Consistent marginals for the spin-(1, 3/2) XXZ bond-alternating chain with single-ion anisotropy and rhombic anisotropy

Each cell n ∈ ℤ has spins aₙ and bₙ of lengths 1 and 3/2 (ħ = 1), and

H = Σₙ [aˣₙbˣₙ + aʸₙbʸₙ + 0.5 aᶻₙbᶻₙ + 2 (bˣₙaˣₙ₊₁ + bʸₙaʸₙ₊₁) + bᶻₙaᶻₙ₊₁ + (aᶻₙ)² + (bᶻₙ)² − 0.25 [(aˣₙ)² − (aʸₙ)² + (bˣₙ)² − (bʸₙ)²]].

Bound the ground-state energy per cell, e, by requiring a cluster's density matrix to look translation invariant.

Gaps and percentages come from the printed, rounded numbers, unless stated otherwise.

On the consecutive sites a₁, b₁, a₂, b₂ (written a₁…b₂), sharing each term equally among its copies gives

K = (1/2) [aˣ₁bˣ₁ + aʸ₁bʸ₁ + aˣ₂bˣ₂ + aʸ₂bʸ₂ + (aᶻ₁)² + (aᶻ₂)² + (bᶻ₁)² + (bᶻ₂)²] + (1/4) (aᶻ₁bᶻ₁ + aᶻ₂bᶻ₂) + 2 (bˣ₁aˣ₂ + bʸ₁aʸ₂) + bᶻ₁aᶻ₂ − (1/8) [(aˣ₁)² − (aʸ₁)² + (aˣ₂)² − (aʸ₂)² + (bˣ₁)² − (bʸ₁)² + (bˣ₂)² − (bʸ₂)²],

whose translates add up to H. The sectors of K begin at −4.684 for even parity of the number of steps down from all spins up and −4.776 for odd. So e ≥ −4.776 (bounds are verified and rounded outwards). Averaged over translations, the true state has the same reduced density matrix (marginal) on a₁b₁ and a₂b₂, and minimizing ⟨K⟩ under that condition raises the bound to −4.575. To see what matters, each row below requires one more operator to have the same mean on all its copies in the cluster. Each was picked for its gain and simplicity, from up to 13 tried at that step.

operator | copies' means in the previous optimal density matrix | e ≥ | part of the full gain so far | lost if only this row is dropped (from unrounded values)
(bᶻₙ)² | 0.66, 0.38 | −4.710 | 33% | 61%
(bˣₙ)² − (bʸₙ)² | 0.57, 1.17 | −4.628 | 74% | 29%
(aˣₙ)² | 0.95, 0.85 | −4.589 | 93% | 8%
(aᶻₙ)² | 0.39, 0.48 | −4.577 | 99% | 6%

The multipliers of these conditions add terms that cancel between translates. Rounded, they give the certificate

K′ = 0.5 (aˣ₁bˣ₁ + aʸ₁bʸ₁) + 0.5 (aˣ₂bˣ₂ + aʸ₂bʸ₂) + 0.25 aᶻ₁bᶻ₁ + 0.25 aᶻ₂bᶻ₂ + 2 (bˣ₁aˣ₂ + bʸ₁aʸ₂) + bᶻ₁aᶻ₂ + 0.2 (aᶻ₁)² + 0.8 (aᶻ₂)² + 1.1 (bᶻ₁)² − 0.1 (bᶻ₂)² − 0.125 [(aˣ₁)² − (aʸ₁)²] − 0.125 [(aˣ₂)² − (aʸ₂)²] − 0.3 [(bˣ₁)² − (bʸ₁)²] + 0.05 [(bˣ₂)² − (bʸ₂)²] + 0.5 (aˣ₁)² − 0.5 (aˣ₂)².

The sectors of K′ begin at −4.553 for even parity and −4.57702 for odd. So e ≥ −4.578. The last row's −4.577 uses the multipliers before rounding, and the full −4.575 uses all the conditions, in separate certificates.

Matrix-product states of bond dimension χ give e ≤ −4.400 (χ = 2), −4.447 (χ = 4) and −4.448 (χ = 8 to 32). The best product state found has −3.820, so the correlation energy is about 0.628. The table's three lower bounds impose no condition, equal means for the terms of H, and equal marginals. The gap from the third to −4.448 is given relative to the correlation energy.

best cluster tried of each length | states | no condition | terms of H | marginals | gap | time
b₁a₂b₂ | 48 | −4.770 | −4.699 | −4.699 | 40% | 0.04 s
a₁…b₂ | 144 | −4.776 | −4.576 | −4.575 | 20% | 0.1 s
b₁…b₃ | 576 | −4.578 | −4.493 | −4.487 | 6.2% | 4 s

Hence −4.487 ≤ e ≤ −4.448. The lower bound comes from the marginals on b₁…b₃, by a separate certificate that is not printed. On b₁…b₃, operators outside H close 13% of the gap left at −4.493.

uncertified mean (a selection) | optimum on 4 spins | on 5 | trial state
aˣₙbˣₙ + aʸₙbʸₙ | −1.528 | −1.488 | −1.463
aᶻₙbᶻₙ | −0.147 | −0.130 | −0.116
bˣₙaˣₙ₊₁ + bʸₙaʸₙ₊₁ | −1.757 | −1.733 | −1.722
bᶻₙaᶻₙ₊₁ | −0.283 | −0.266 | −0.257
(aᶻₙ)² | 0.463 | 0.467 | 0.467
(bᶻₙ)² | 0.561 | 0.582 | 0.607
(aˣₙ)² − (aʸₙ)² | 0.195 | 0.243 | 0.290
(bˣₙ)² − (bʸₙ)² | 0.610 | 0.762 | 0.915

The optimum has entropy under 0.01 bits on a₁…b₂ but 1.91 on a₁b₁, a drop that no translation-invariant state can have. On b₁…b₃ the drop is 0.65 bits.

With coefficient g on O = (aˣₙ)² − (aʸₙ)² + (bˣₙ)² − (bʸₙ)², equal marginals within b₁…b₃ and freshly optimized trial states with χ ≤ 16 give:

g | e ≥ | e ≤ | product state | gap | ⟨O⟩ at the optimum | in the trial state
−0.125 | −4.386 | −4.312 | −3.599 | 10% | 0.585 | 0.948
−0.25 | −4.487 | −4.448 | −3.820 | 6.2% | 1.005 | 1.205
−0.375 | −4.630 | −4.610 | −4.047 | 3.6% | 1.272 | 1.374
−0.5 | −4.8006 | −4.7905 | −4.2790 | 2.0% | 1.447 | 1.499
−0.75 | −5.1921 | −5.1891 | −4.7568 | 0.69% | 1.664 | 1.678